A one-dimensional mixture of two Bose gases and one Fermi gas with contact repulsion

Spinless particles fill an infinite line, with ħ = 1, total density 1 and pair potentials λc δ(x − x′). We bound the ground-state energy per particle, E, at λ = 0.02, 0.2, 1 and 5.

Species | Density | Mass | c with A | c with B | c with C
A (boson) | 0.3 | 1 | 5 | 4 | 0
B (boson) | 0.4 | 1 | 4 | 4 | 2
C (fermion) | 0.3 | 1.25 | 0 | 2 | –

Bounds on E and e(γ) are rounded outwards (lower ones down, upper ones up). Gaps come from the printed numbers.

A Lieb–Liniger gas of density n, inverse mass μ and coupling g has the energy density μn³e(γ)/2, with γ = g/(μn). Here e rises from γ at weak coupling to π²/3, and is enclosed from its integral equation, at the unrounded γ. The lowest state of any symmetry is bosonic, so this is a lower bound for any set of species that share μ and g. Split H into such pieces, where the μ's of those that hold a species add to at most its 1/mass, and the g's of those that hold a pair to at most its λc. The pieces' energies add to a lower bound. Like fermions never meet, so their coupling counts as ∞.

λ | Piece | n | μ | g | γ | e(γ) ≥ | Energy
0.02 | AB | 0.7 | 0.91 | 0.08 | 0.126 | 0.1077 | 0.01681
0.02 | A | 0.3 | 0.09 | 0.02 | 0.741 | 0.5051 | 0.00061
0.02 | C | 0.3 | 0.8 | ∞ | ∞ | 3.289 | 0.03552
So E ≥ 0.0529. Unused coupling: BC 0.04.
0.2 | AB | 0.7 | 0.974 | 0.8 | 1.17 | 0.72120 | 0.12047
0.2 | A | 0.3 | 0.026 | 0.2 | 25.6 | 2.8337 | 0.00099
0.2 | C | 0.3 | 0.8 | ∞ | ∞ | 3.2898 | 0.03553
So E ≥ 0.156. Unused coupling: BC 0.4.
1 | AB | 0.7 | 0.999 | 4 | 5.72 | 1.879 | 0.3219
1 | A | 0.3 | 0.001 | 1 | 3330 | 3.285 | 0.00004
1 | C | 0.3 | 0.79946 | ∞ | ∞ | 3.289 | 0.0355
So E ≥ 0.357. Unused coupling: BC 2.
5 | AB | 0.7 | 0.997 | 19.9 | 28.5 | 2.874 | 0.4914
5 | BC | 0.7 | 0.0027 | 0.052 | 27.5 | 2.861 | 0.0013
5 | A | 0.3 | 0.003 | 5.1 | 5670 | 3.287 | 0.0001
5 | B | 0.4 | 0.0003 | 0.048 | 400 | 3.257 | 0.00003
5 | C | 0.3 | 0.7973 | ∞ | ∞ | 3.289 | 0.0354
So E ≥ 0.528. Unused coupling: AB 0.1, BC 9.948.

From above, a group of species shares one Lieb–Liniger wavefunction, with μ averaged over its particles and g over its pairs. Groups that overlap are independent, and add the mean field λc n n′ for each two of their species. Separate domains divide the line; n is then the density inside one, and its energy is weighted by its share.

λ | Group | Domain (share) | n | μ | g | γ | e(γ) ≤ | Energy
0.02 | AB | 1 (1) | 0.7 | 1 | 41/490 | 0.120 | 0.1030 | 0.01766
0.02 | C | 1 (1) | 0.3 | 0.8 | ∞ | ∞ | 3.290 | 0.03553
Mean field adds 0.00480, so E ≤ 0.0580.
0.2 | AB | 1 (1) | 0.7 | 1 | 41/49 | 1.20 | 0.7313 | 0.1254
0.2 | C | 1 (1) | 0.3 | 0.8 | ∞ | ∞ | 3.290 | 0.0355
Mean field adds 0.0480, so E ≤ 0.209.
1 | A | 1 (0.53) | 30/53 | 1 | 5 | 8.83 | 2.222 | 0.1068
1 | C | 1 (0.53) | 30/53 | 0.8 | ∞ | ∞ | 3.290 | 0.1265
1 | B | 2 (0.47) | 40/47 | 1 | 4 | 4.70 | 1.718 | 0.2489
So E ≤ 0.483.
5 | A | 1 (0.49) | 30/49 | 1 | 25 | 40.8 | 2.991 | 0.1682
5 | C | 1 (0.49) | 30/49 | 0.8 | ∞ | ∞ | 3.290 | 0.1480
5 | B | 2 (0.51) | 40/51 | 1 | 20 | 25.5 | 2.832 | 0.3484
So E ≤ 0.665.

Method | λ = 0.02 | λ = 0.2 | λ = 1 | λ = 5
E ≥, pieces of one species (0.02 s per λ) | 0.0442 | 0.088 | 0.144 | 0.175
E ≥, pieces of up to two species (0.04 s) | 0.0529 | 0.156 | 0.357 | 0.528
E ≥, pieces of up to three species (0.04 s) | 0.0529 | 0.156 | 0.357 | 0.528
E ≤, all independent | 0.0587 | 0.233 | 0.865 | 3.776
E ≤, one group | 1.5463 | 1.547 | 1.547 | 1.547
E ≤, all apart | 0.1388 | 0.445 | 0.939 | 1.364
E ≤, best grouping | 0.0580 | 0.209 | 0.483 | 0.665
best gap/upper bound | 8.8% | 25% | 26% | 21%